Two-electron density-matrix bounds for H₂NS⁻, (12e, 9o)

The model geometry is Cs, with these bond lengths in Å: N–S 1.83; each N–H 1.02. Angles: H1–N–H2 102°, H1–N–S 105°. H is the Coulomb Hamiltonian of 12 electrons in the 9 natural orbitals of a ¹A′ CASSCF/cc-pVDZ solution, with 7 inner orbitals (6 a′, 1 a″) kept full. This finite model is defined by its integrals in double precision, and its lower bounds say nothing about the continuum.

Orbitals (Cs labels; main atomic weights):
1 (a″): S 3p
2 (a′): S 3s
3 (a′): on N; N 2s 58%, N 2p 32%
4 (a′): σ(N–H); N 2p 58%, H 1s 34%
5 (a″): σ(N–H); N 2p 57%, H 1s 42%
6 (a′): σ(N–S); N 2p 53%, S 3p 39%
7 (a′): σ*(N–S); S 3p 52%, N 2p 29%
8 (a″): σ*(N–H); H 1s 55%, N 2p 37%
9 (a′): σ*(N–H); H 1s 50%, N 2p 23%, non-valence 12%

The determinant Φ with occupations |222222000⟩ lies at −453.1047 hartree. E is H's lowest singlet eigenvalue, in millihartree (mEh) from there, and −E will be called the correlation energy. How closely does each positivity condition bound E, and what does it forbid?

Energy bounds are rounded outwards (lower ones down, upper ones up). The gaps and percentages that follow come from the printed numbers, and are rounded down where marked ≥.

⟨H⟩ is linear in the one- and two-electron density matrices (the moments), so its minimum under conditions that every state obeys is a lower bound, here certified in interval arithmetic. The minimizing moments are called the optimum. With annihilators a, occupations n = a†a and their total N, ⟨B†B⟩ ≥ 0 for any linear combination B of monomials aa (D), a†a† (Q) or a†a (G). For aaa (T1) or a†aa (T2), the three-electron terms cancel in ⟨B†B + BB†⟩ ≥ 0. The moments are spin-invariant, and obey the sum rules ⟨X(N − 12)⟩ = ⟨XS_z⟩ = 0 for X = 1 or a†a. So the 12 electrons form 21 singlet and 45 triplet pairs, and the 6 holes 6 and 9. The 918 distinct moments fill blocks of these sizes.
operators | A′ | A″
D, Q, spin 0 | 27 | 18
D, Q, spin 1 | 18 | 18
G, spin 0 | 45 | 36
G, spin 1 | 45 | 36
T1, spin 1/2 | 124 | 116
T1, spin 3/2 | 38 | 46
T2, spin 1/2 | 378 | 351
T2, spin 3/2 | 162 | 162

H couples Φ by V = 166 mEh to a function with occupations |222220200⟩ that lies Δ = 1253 above it, so those two alone reach about Δ/2 − √(V² + Δ²/4) = −22. Full CI (1,292 ¹A′ functions) gives a state Ψ with the leading weights |222222000⟩ 0.957, |222220200⟩ 0.012, |222112011⟩ 0.0078, |222202020⟩ 0.0049, |222022002⟩ 0.0043, |222211110⟩ 0.0042 and occupations 2.000, 1.999, 1.998, 1.977, 1.975, 1.965, 0.037, 0.025, 0.025. Ψ proves E ≤ −85.308 and is numerically exact, so a lower bound's gap to that is its own slack. Among cheaper upper bounds, CISD (102 functions) gives −82.0, CISDT (394 functions) gives −82.3 and CISDTQ (879 functions) gives −85.256.

In the ladder, Pauli caps each spin orbital at one electron. An eigenvalue is the least value of a condition's mean square over B with coefficients of norm 1, and the last column has those below −10⁻⁵ of the next two conditions, at each optimum.
conditions | E ≥ | gap | gap over −E | seconds | eigenvalues
D | −12831 | 12745.692 | 14941% | 0.6 | Q −4.9, G −30
D+Pauli | −8482 | 8396.692 | 9843% | 0.6 | Q −1.0, G −10
DQ | −413 | 327.692 | 384% | 0.7 | G −0.88, T1 −0.18
DG | −105.5 | 20.192 | 24% | 0.9 | Q −0.036, T1 −0.022
DQG | −91.53 | 6.222 | 7.3% | 1.2 | T1 −0.0039, T2 −0.0056
DQG+T1 | −88.59 | 3.282 | 3.8% | 2.4 | T2 −0.0022
DQG+T2 | −85.553 | 0.245 | 0.29% | 18 | T1 −0.00001
DQG+T1+T2 | −85.552 | 0.244 | 0.29% | 14 | –

D alone lets orbital 2 [S 3s] hold 5.75 electrons, and Pauli closes 34% of the D gap.

The D+Pauli optimum violates Q, for example on orbitals 1 [S 3p] and 2 [S 3s]. For B = a†₁↑a†₂↑, B†B = (1−n₁↑)(1−n₂↑) = 1 − n₁↑ − n₂↑ + n₁↑n₂↑ has the rounded mean 0.000 in Ψ, but −0.996 in that optimum. In all, Q closes 96% of the D+Pauli gap. Imposing this inequality alone gives E ≥ −7776, or 8.7% of the gain from Q. All of Q on these 2 orbitals gives E ≥ −6949, or 19% of that gain.

The DQ optimum violates G, for example on orbitals 4 [σ(N–H)], 6 [σ(N–S)], 7 [σ*(N–S)] and 9 [σ*(N–H)]. Take B₁ = a†₇↑a₆↑, B₂ = a†₇↓a₆↓ and B₃ = a†₄↑a₉↑.
rounded mean of | Ψ | DQ
B₁†B₁ = n₆↑(1−n₇↑) = n₆↑ − n₆↑n₇↑ | 0.981 | 0.921
B₂†B₂ = n₆↓(1−n₇↓) = n₆↓ − n₆↓n₇↓ | 0.981 | 0.921
B₃†B₃ = (1−n₄↑)n₉↑ = n₉↑ − n₄↑n₉↑ | 0.010 | 0.075
B₁†B₂ = a†₆↑a₇↑a†₇↓a₆↓ = −a†₆↑a†₇↓a₇↑a₆↓ | 0.004 | 0.001
B₁†B₃ = a†₆↑a₇↑a†₄↑a₉↑ = −a†₄↑a†₆↑a₉↑a₇↑ | −0.024 | −0.261
B₂†B₃ = a†₆↓a₇↓a†₄↑a₉↑ = −a†₄↑a†₆↓a₉↑a₇↓ | −0.037 | −0.269
For B = B₁ + B₂ + 3B₃, the last column gives ⟨B†B⟩ = 0.921 + 0.921 + 9×0.075 + 2×0.001 − 6×0.261 − 6×0.269 = −0.661, against 1.694 in Ψ. In all, G closes 98% of the DQ gap. Imposing this 3×3 block alone gives E ≥ −393, or 6.2% of the gain from G. All of G on these 4 orbitals gives E ≥ −311, or 32% of that gain.

The DG optimum violates Q, for example on orbital 1 [S 3p]. For B = a†₁↑a†₁↓, B†B = (1−n₁↑)(1−n₁↓) = 1 − n₁↑ − n₁↓ + n₁↑n₁↓ has the rounded mean 0.000 in Ψ, but −0.007 in that optimum. In all, Q closes 69% of the DG gap. Imposing this inequality alone gives E ≥ −104.89, or 4.4% of the gain from Q.

The DQG optimum violates T1, for example on orbitals 4, 5 [σ(N–H)] and 8 [σ*(N–H)]. Take B₁ = a₈↑a₄↓a₄↑ and B₂ = a₈↑a₅↓a₅↑ (braces are anticommutators).
rounded mean of | Ψ | DQG
{B₁†, B₁} = n₄↑n₄↓n₈↑ + (1−n₄↑)(1−n₄↓)(1−n₈↑) = 1 − n₄↑ − n₄↓ − n₈↑ + n₄↑n₄↓ + n₄↑n₈↑ + n₄↓n₈↑ | 0.0126 | 0.0136
{B₂†, B₂} = n₅↑n₅↓n₈↑ + (1−n₅↑)(1−n₅↓)(1−n₈↑) | 0.0019 | 0.0005
{B₁†, B₂} = [n₈↑ + (1−n₈↑)]a†₄↑a†₄↓a₅↓a₅↑ = a†₄↑a†₄↓a₅↓a₅↑ | 0.0036 | 0.0043
In the last column the cross term's size exceeds the Cauchy–Schwarz limit √(0.0136×0.0005) = 0.0026. For B = B₁ − 3B₂, ⟨B†B + BB†⟩ = 0.0136 + 9×0.0005 − 6×0.0043 = −0.0077, against 0.0081 in Ψ. In all, T1 closes 47% of the DQG gap. Imposing this 2×2 block alone gains next to nothing. All of T1 on these 3 orbitals gives E ≥ −91.51, or 0.7% of the gain from T1.

The DQG optimum violates T2, for example on orbitals 4 [σ(N–H)] and 8, 9 [σ*(N–H)]. Take B₁ = a†₉↓a₈↑a₄↑ and B₂ = a†₈↓a₉↑a₄↑.
rounded mean of | Ψ | DQG
{B₁†, B₁} = n₄↑n₈↑(1−n₉↓) + (1−n₄↑)(1−n₈↑)n₉↓ = n₉↓ + n₄↑n₈↑ − n₄↑n₉↓ − n₈↑n₉↓ | 0.0125 | 0.0126
{B₂†, B₂} = n₄↑(1−n₈↓)n₉↑ + (1−n₄↑)n₈↓(1−n₉↑) | 0.0020 | −0.0002
{B₁†, B₂} = −[n₄↑ + (1−n₄↑)]a†₈↑a†₈↓a₉↓a₉↑ = −a†₈↑a†₈↓a₉↓a₉↑ | −0.0038 | −0.0044
The last column's −0.0002 for B₂ is already impossible, and the cross term makes it worse. For B = B₁ + 2B₂, ⟨B†B + BB†⟩ = 0.0126 − 4×0.0002 − 4×0.0044 = −0.0058, against 0.0053 in Ψ. In all, T2 closes 96% of the DQG gap. Imposing this 2×2 block alone gives E ≥ −91.46, or 1.2% of the gain from T2. All of T2 on these 3 orbitals gives E ≥ −91.45, or 1.3% of that gain.

The DQG+T1 optimum violates T2, for example on orbitals 6 [σ(N–S)], 7 [σ*(N–S)] and 8, 9 [σ*(N–H)]. Take B₁ = a†₉↓a₉↑a₇↑, B₂ = a†₈↓a₈↑a₇↑ and B₃ = a†₆↓a₇↑a₆↑.
rounded mean of | Ψ | DQG+T1
{B₁†, B₁} = n₇↑n₉↑(1−n₉↓) + (1−n₇↑)(1−n₉↑)n₉↓ = n₉↓ + n₇↑n₉↑ − n₇↑n₉↓ − n₉↑n₉↓ | 0.00537 | 0.00454
{B₂†, B₂} = n₇↑n₈↑(1−n₈↓) + (1−n₇↑)(1−n₈↑)n₈↓ | 0.00540 | 0.00423
{B₃†, B₃} = n₆↑(1−n₆↓)n₇↑ + (1−n₆↑)n₆↓(1−n₇↑) | 0.00096 | 0.00093
{B₁†, B₂} = [n₇↑ + (1−n₇↑)]a†₈↓a†₉↑a₉↓a₈↑ = a†₈↓a†₉↑a₉↓a₈↑ | −0.00328 | −0.00355
{B₁†, B₃} = −[n₇↑ + (1−n₇↑)]a†₆↓a†₉↑a₉↓a₆↑ = −a†₆↓a†₉↑a₉↓a₆↑ | −0.00051 | −0.00097
{B₂†, B₃} = −[n₇↑ + (1−n₇↑)]a†₆↓a†₈↑a₈↓a₆↑ = −a†₆↓a†₈↑a₈↓a₆↑ | −0.00067 | −0.00122
For B = B₁ + B₂ + B₃, the last column gives ⟨B†B + BB†⟩ = 0.00454 + 0.00423 + 0.00093 − 2×0.00355 − 2×0.00097 − 2×0.00122 = −0.00178, against 0.00281 in Ψ. In all, T2 closes 93% of the DQG+T1 gap. Imposing this 3×3 block alone gives E ≥ −88.52, or 2.3% of the gain from T2. All of T2 on these 4 orbitals gives E ≥ −88.39, or 6.6% of that gain.

The optima's moments, here and above, are uncertified. In this selection, n with no arrow counts both spins, and S is an orbital's spin.
rounded mean of | Ψ | DQG+T1+T2 | DQG+T1 | DQG | DQ
n₁ | 2.000 | 2.000 | 1.999 | 1.999 | 1.996
n₂ | 1.999 | 1.999 | 1.999 | 1.999 | 1.997
n₃ | 1.998 | 1.998 | 1.997 | 1.996 | 1.996
n₄ | 1.977 | 1.977 | 1.975 | 1.975 | 1.851
n₅ | 1.975 | 1.974 | 1.973 | 1.972 | 1.849
n₆ | 1.965 | 1.964 | 1.963 | 1.962 | 1.850
n₇ | 0.037 | 0.037 | 0.040 | 0.042 | 0.158
n₈ | 0.025 | 0.026 | 0.028 | 0.028 | 0.152
n₉ | 0.025 | 0.025 | 0.026 | 0.027 | 0.151
a†₇↑a†₇↓a₆↓a₆↑ | −0.112 | −0.112 | −0.115 | −0.121 | −0.246
a†₈↑a†₈↓a₅↓a₅↑ | −0.071 | −0.072 | −0.076 | −0.075 | −0.269
a†₉↑a†₉↓a₄↓a₄↑ | −0.067 | −0.067 | −0.070 | −0.073 | −0.250
S₅·S₈ | −0.006 | −0.006 | −0.006 | −0.005 | −0.001
S₄·S₉ | −0.006 | −0.006 | −0.006 | −0.005 | 0.000

So −85.552 ≤ E ≤ −85.308. CISD provably holds at least 82.0/91.53 ≥ 89.5% of the correlation energy by DQG, and 82.0/85.552 ≥ 95.8% by DQG+T1+T2.